Order of two Bloch levels at Γ in a square lattice with plane group p4gm

A particle in the infinite continuum has H = −∇² + V, with

V = −1.5 C₁ − C₂ − 0.8 C₃ − 0.8 C₄
C₁ = cos x cos y
C₂ = cos 2x + cos 2y
C₃ = sin 2x sin y − sin x sin 2y
C₄ = cos 3x cos y + cos x cos 3y

Lengths are in units of a/2π and energies of (2πħ/a)²/2m, for a square of side a. Reciprocal vectors G = (h, j) have integer entries, and |G|² = h² + j².

At Bloch vector k = (0, 0), sector A is even under (x, y) → (−x + π, y + π), and odd under (x + π, −y + π). Sector B is odd under (−x + π, y + π) and (−y + π, −x + π). Bound their lowest levels, E_A and E_B, and Δ = E_B − E_A.

Bounds are rounded outwards (lower ones down, upper ones up). Percentages, and bounds on Δ for this V, come from the printed numbers.

Term by term V ≥ −(1.5×1 + 1×2 + 0.8×2 + 0.8×2) = −6.7, and subdividing the cell proves V ≥ v = −5.11.

Sector A has symmetrized waves of kinetic energy 1, 2, 4, …, of which 18 are needed.

function | kinetic energy t | mean square
f₁ = sin x | 1 | 1/2
f₂ = cos x sin y | 2 | 1/4
f₃ = sin 2y | 4 | 1/2
f₄ = sin 2x cos y | 5 | 1/4
f₅ = sin x cos 2y | 5 | 1/4
f₆ = cos 2x sin 2y | 8 | 1/4
f₇ = sin 3x | 9 | 1/2
f₈ = cos 3x sin y | 10 | 1/4
f₉ = cos x sin 3y | 10 | 1/4
f₁₀ = sin 3x cos 2y | 13 | 1/4
f₁₁ = sin 2x cos 3y | 13 | 1/4
f₁₂ = sin 4y | 16 | 1/2
f₁₃ = sin 4x cos y | 17 | 1/4
f₁₄ = sin x cos 4y | 17 | 1/4
f₁₅ = cos 3x sin 3y | 18 | 1/4
f₁₆ = cos 2x sin 4y | 20 | 1/4
f₁₇ = sin 4x cos 3y | 25 | 1/4
f₁₈ = sin 2x cos 5y | 29 | 1/4

C₁f₁ = (1/2) f₄
C₂f₁ = −(1/2) f₁ + f₅ + (1/2) f₇
C₃f₁ = (1/2) f₂ − (1/2) f₃ + (1/2) f₆ − (1/2) f₈
C₄f₁ = −(1/2) f₄ + (1/2) f₁₁ + (1/2) f₁₃
Vf₁ = 0.5 f₁ − 0.4 f₂ + 0.4 f₃ − 0.35 f₄ − f₅ − 0.4 f₆ − 0.5 f₇ + 0.4 f₈ − 0.4 f₁₁ − 0.4 f₁₃
C₁f₅ = (1/4) f₄ + (1/4) f₁₁
C₂f₅ = (1/2) f₁ − (1/2) f₅ + (1/2) f₁₀ + (1/2) f₁₄
C₃f₅ = −(1/4) f₂ + (1/4) f₈ + (1/4) f₉ − (1/4) f₁₂ − (1/4) f₁₅ + (1/4) f₁₆
C₄f₅ = −(1/4) f₁₁ + (1/4) f₁₃ + (1/4) f₁₇ + (1/4) f₁₈
Vf₅ = −0.5 f₁ + 0.2 f₂ − 0.375 f₄ + 0.5 f₅ − 0.2 f₈ − 0.2 f₉ − 0.5 f₁₀ − 0.175 f₁₁ + 0.2 f₁₂ − 0.2 f₁₃ − 0.5 f₁₄ + 0.2 f₁₅ − 0.2 f₁₆ − 0.2 f₁₇ − 0.2 f₁₈

So f₁ has energy θ = 1 + 0.5 = 1.5, and squared couplings (after normalization) w₂ = 0.4²/2 = 0.08, w₃ = 0.4² = 0.16, w₄ = 0.35²/2 = 0.06125, w₅ = 1²/2 = 0.5, w₆ = 0.4²/2 = 0.08, w₇ = 0.5² = 0.25, w₈ = 0.4²/2 = 0.08, w₁₁ = 0.4²/2 = 0.08 and w₁₃ = 0.4²/2 = 0.08. Orthogonal to f₁ and f₅, H ≥ t + v ≥ 2 − 5.11 = −3.11. So E = −3.14 is a lower bound if the Schur complement of H − E on f₁ and f₅ is nonnegative. Each other function lowers that by at most the product of its couplings over t + v − E, which leaves 1/2 × [[a, b], [b, c]], with
a = 4.64 − 0.08/0.03 − 0.16/2.03 − 0.06125/3.03 − 0.08/6.03 − 0.25/7.03 − 0.08/8.03 − 0.08/11.03 − 0.08/15.03 ≥ 1.802
c = 4.32 − 0.02/0.03 − 0.0703125/3.03 − 0.04/8.03 − 0.1403125/11.03 − 0.04/14.03 − 0.145/15.03 − 0.02/16.03 − 0.02/18.03 − 0.02/23.03 − 0.02/27.03 ≥ 3.595
|b| = |−0.5 + 0.04/0.03 − 0.065625/3.03 + 0.04/8.03 − 0.035/11.03 − 0.04/15.03| ≤ 0.811
As a > 0 and ac ≥ b², E_A ≥ −3.14. From above, f₁ + u f₅ has energy (1.5 − u + 2.75 u²)/(1 + 0.5 u²), and u = 0.24 gives E_A ≤ 1.38.

Sector B starts at t = 1, 5, 9, …, of which ten are needed.

function | t | mean square
g₁ = cos x + cos y | 1 | 1
g₂ = cos 2x cos y + cos x cos 2y | 5 | 1/2
g₃ = cos 3x + cos 3y | 9 | 1
g₄ = sin 3x sin y − sin x sin 3y | 10 | 1/2
g₅ = cos 3x cos 2y + cos 2x cos 3y | 13 | 1/2
g₆ = cos 4x cos y + cos x cos 4y | 17 | 1/2
g₇ = sin 4x sin 2y − sin 2x sin 4y | 20 | 1/2
g₈ = cos 5x + cos 5y | 25 | 1
g₉ = cos 4x cos 3y + cos 3x cos 4y | 25 | 1/2
g₁₀ = cos 5x cos 2y + cos 2x cos 5y | 29 | 1/2

C₁g₁ = (1/2) g₁ + (1/2) g₂
C₂g₁ = (1/2) g₁ + g₂ + (1/2) g₃
C₃g₁ = (1/2) g₄
C₄g₁ = (1/2) g₂ + (1/2) g₃ + (1/2) g₅ + (1/2) g₆
Vg₁ = −1.25 g₁ − 2.15 g₂ − 0.9 g₃ − 0.4 g₄ − 0.4 g₅ − 0.4 g₆
C₁g₂ = (1/4) g₁ + (1/4) g₂ + (1/4) g₃ + (1/4) g₅
C₂g₂ = (1/2) g₁ + (1/2) g₂ + (1/2) g₅ + (1/2) g₆
C₃g₂ = −(1/2) g₄ + (1/4) g₇
C₄g₂ = (1/4) g₁ + (1/2) g₂ + (1/4) g₅ + (1/4) g₆ + (1/4) g₈ + (1/4) g₉ + (1/4) g₁₀
Vg₂ = −1.075 g₁ − 1.275 g₂ − 0.375 g₃ + 0.4 g₄ − 1.075 g₅ − 0.7 g₆ − 0.2 g₇ − 0.2 g₈ − 0.2 g₉ − 0.2 g₁₀

Here θ = 1 − 1.25 = −0.25, and w₂ = 2.15²/2 = 2.31125, w₃ = 0.9² = 0.81, w₄ = 0.4²/2 = 0.08, w₅ = 0.4²/2 = 0.08 and w₆ = 0.4²/2 = 0.08. Keeping g₁ and g₂, with E = −1.05 below 9 − 5.11:
a = 0.8 − 0.81/4.94 − 0.08/5.94 − 0.08/8.94 − 0.08/12.94 ≥ 0.607
c = 2.3875 − 0.140625/4.94 − 0.08/5.94 − 0.5778125/8.94 − 0.245/12.94 − 0.02/15.94 − 0.06/20.94 − 0.02/24.94 ≥ 2.257
|b| = |−1.075 − 0.3375/4.94 + 0.08/5.94 − 0.215/8.94 − 0.14/12.94| ≤ 1.165
As a > 0 and ac ≥ b², E_B ≥ −1.05. From above, g₁ + u g₂ has energy (−0.25 − 2.15 u + 1.8625 u²)/(1 + 0.5 u²), and u = 0.48 gives E_B ≤ −0.76.

So far −2.43 ≤ Δ ≤ 2.38, which leaves the order open. Now let P project on a sector's n functions of least kinetic energy, listed above or not. Ritz's upper bound ignores the rest. Schur's lower bound keeps the couplings to them, but lowers V to −5.11 among them. Aronszajn's lowers W = V + 5.11 ≥ 0 to WP(PWP)⁻¹PW, and also bounds the second level, which Temple's inequality needs.

sector | n | Ritz (upper) | Schur | Aronszajn | Temple | (upper − best lower)/splitting | time
A | 1 | 1.50 | −3.13 | −3.12 | no bound | 221% | 4 ms
A | 3 | 1.35 | −0.43 | −0.33 | no bound | 80% | 3 ms
A | 7 | 1.192 | 1.138 | 1.140 | 0.434 | 2.5% | 4 ms
A | 17 | 1.1593 | 1.1582 | 1.1582 | 1.1268 | 0.053% | 4 ms
A | 40 | 1.1583906 | 1.1583887 | 1.1583888 | 1.1582668 | 8.6×10⁻⁵% | 6 ms
B | 1 | −0.25 | −1.80 | −1.50 | −2.29 | 60% | 3 ms
B | 3 | −0.870 | −0.960 | −0.950 | −1.056 | 3.8% | 3 ms
B | 7 | −0.9310 | −0.9346 | −0.9344 | −0.9464 | 0.16% | 3 ms
B | 16 | −0.9340504 | −0.9340583 | −0.9340582 | −0.9341253 | 0.00037% | 4 ms

Hence −2.0924488 ≤ Δ ≤ −2.0924392, and B is lower. Among all the levels at this k (uncertified), E_A is shared by bands 5 and 6 and E_B is band 2.

First-order perturbation theory gives Δ = −1.75. Second order gives 1.5 − 0.08/1 − 0.16/3 − 0.56125/4 − 0.08/7 − 0.25/8 − 0.08/9 − 0.08/12 − 0.08/16 ≈ 1.1631 for A, which is provably too high, by about 0.23% of |Δ|. For B it gives −0.25 − 2.31125/4 − 0.81/8 − 0.08/9 − 0.08/12 − 0.08/16 ≈ −0.9496, which is provably too low, by about 0.74% of |Δ|.

By Hellmann–Feynman, ⟨C⟩ is a level's slope in that term's amplitude. The means in the converged states are uncertified, and the last column is proved.

term | mean in f₁ | in state A | in g₁ | in state B | Δ without the term
C₁ | 0 | 0.06 | 1/2 | 0.73 | [−0.989, −0.988]
C₂ | −1/2 | −0.16 | 1/2 | 1.08 | [−0.803, −0.802]
C₃ | 0 | 0.29 | 0 | 0.005 | [−2.22, −2.21]
C₄ | 0 | 0.01 | 0 | 0.47 | [−1.76, −1.75]